A two-dimensional donor in a disc with a magnetic field: Temple and Lehmann bounds

In effective atomic units, H = ½(−i∇ + A)² − 1/r acts in the 2D continuum region r < 5, with ψ = 0 at r = 5. The vector potential A_φ = 0.125r describes a uniform field B = 0.25. States go as e^(imφ). Enclose E, the lowest level with m = −1. Levels are counted within that sector.

Bounds, including intermediate ones, are rounded outwards (lower ones down, upper ones up). Gaps and percentages come from the printed numbers.

If E < ρ ≤ E₂, the second level, then (H − E)(H − ρ) ≥ 0. That gives Temple's E ≥ ⟨H⟩ − variance/(ρ − ⟨H⟩) whenever ⟨H⟩ < ρ. Here ½(m/r + A_φ)² = 0.5/r² − 0.125 + 0.0078125r². The terms −0.125 + 0.0078125r² are at least −0.125. Removing the wall at r = 5 lowers every level, to the Coulomb level n = 1 + 3/2 = 5/2, so E₂ ≥ −1²/(2·2.5²) − 0.125 = −0.2050. A share 0.48 of the kinetic energy holds −1/r above its level n = 3/2, −(2/9)/0.48. The other 0.52 sees the empty cavity, whose second level exceeds 0.9843, so E₂ ≥ 0.52·0.9843 − (2/9)/0.48 − 0.125 ≥ −0.07613. The tangent 1/r ≤ (15/32)/r² + 8/15 turns the empty cavity's Bessel order 1 into 1/4. That function's second positive zero exceeds 5.906, so E₂ ≥ 5.906²/50 − 8/15 − 0.125 ≥ 0.03928. Rounding down, take ρ = 0.03.

Put r = 5x and write the radial function as r f(x). On 0 < x < 1,
  Hf = [−64x f″ − 192f′ − (640 + 400x − 625x³)f]/(3200x).
The measure is x³ dx, and f needs f(1) = 0. The first three basis functions are
  f₁ = 1 − x,  Hf₁ = −(7/50)/x + 3/40 + (1/8)x + (25/128)x² − (25/128)x³
  f₂ = x − x²,  Hf₂ = −(3/50)/x − 1/25 + (3/40)x + (1/8)x² + (25/128)x³ − (25/128)x⁴
  f₃ = x² − x³,  Hf₃ = −4/25 + (1/10)x + (3/40)x² + (1/8)x³ + (25/128)x⁴ − (25/128)x⁵
i, j | ⟨fᵢ, fⱼ⟩ | ⟨fᵢ, Hfⱼ⟩ | ⟨Hfᵢ, Hfⱼ⟩
1, 1 | 1/60 | −1391/537600 | 8582363/5160960000
1, 2 | 1/105 | −3019/4032000 | 9576643/7096320000
2, 2 | 1/168 | 1831/8064000 | ≈0.00142271040
1, 3 | 1/168 | −857/8064000 | ≈0.00122620742
2, 3 | 1/252 | 1913/3696000 | ≈0.00153086231
3, 3 | 1/360 | 6233/8870400 | ≈0.00180634704

Alone, f₁ has ⟨H⟩ = −1391/8960 ≈ −0.155 and variance 0.07568. Subtracting 0.07568/0.185 ≈ 0.409 gives E ≥ −0.564.
The 2×2 secular equation ε² − 0.311059ε − 0.135021 ≈ 0 has roots −0.24348 and 0.55455 (rounded up), so E ≤ −0.24348. Lehmann's vector, which maximizes the Temple bound, is near
  f = 3f₁ − 2f₂ = 3 − 5x + 2x²,
  Hf = −(3/10)/x + 61/200 + (9/40)x + (43/128)x² − (125/128)x³ + (25/64)x⁴,
with ⟨H⟩ = −21601/96000 ≈ −0.2250 and variance 0.02435. Subtracting 0.02435/0.255 ≈ 0.0955 gives E ≥ −0.3205.
The 3×3 secular equation ε³ − 1.95807ε² + 0.124231ε + 0.180289 ≈ 0 has roots −0.25854, 0.37960 and 1.8371 (rounded up), so E ≤ −0.25854. Lehmann's vector is near
  f = 7f₁ − 11f₂ + 5f₃ = 7 − 18x + 16x² − 5x³,
  Hf = −(8/25)/x + 33/200 + (11/20)x + (47/128)x² − (185/64)x³ + (25/8)x⁴ − (125/128)x⁵,
with ⟨H⟩ ≈ −0.2571 and variance 0.004040. Subtracting 0.004040/0.2871 ≈ 0.0141 gives E ≥ −0.2712.

More polynomials close the gap, which is given relative to Δ = E₂ − E ≈ 0.637:
functions | Ritz upper | Temple with Ritz's vector | Lehmann lower | gap/Δ | seconds
1 | −0.15 | −0.57 | −0.57 | 0.66 | 0.002
2 | −0.243 | −0.373 | −0.318 | 0.12 | 0.002
3 | −0.258 | −0.274 | −0.270 | 0.019 | 0.003
4 | −0.25934 | −0.26014 | −0.25988 | 8.5e-4 | 0.005
6 | −0.25936641 | −0.25936817 | −0.25936741 | 1.6e-6 | 0.007
8 | −0.25936643767 | −0.25936643977 | −0.25936643863 | 1.5e-9 | 0.01

The lower bound that each floor gives, with three functions (the last is min Hψ/ψ for a polynomial with one node):
floor | ρ | Lehmann
free atom | −0.205 | −0.3201
shared kinetic energy | −0.07613 | −0.2763
inverse-square tangent | 0.03928 | −0.2693
local energy | 0.377 | −0.2634
At ρ = 0.03, raising the lower bound from −0.270 to −0.25936643863 closes 89% of the 3-function gap.

The sector's lowest level of H + gr² is concave in g, with slope ⟨r²⟩. Local-energy bounds put it above −0.254101 at g = 0.001, above −0.264683 at g = −0.001 and below −0.259366 at g = 0. The two chords give 5.265 ≤ ⟨r²⟩ ≤ 5.317.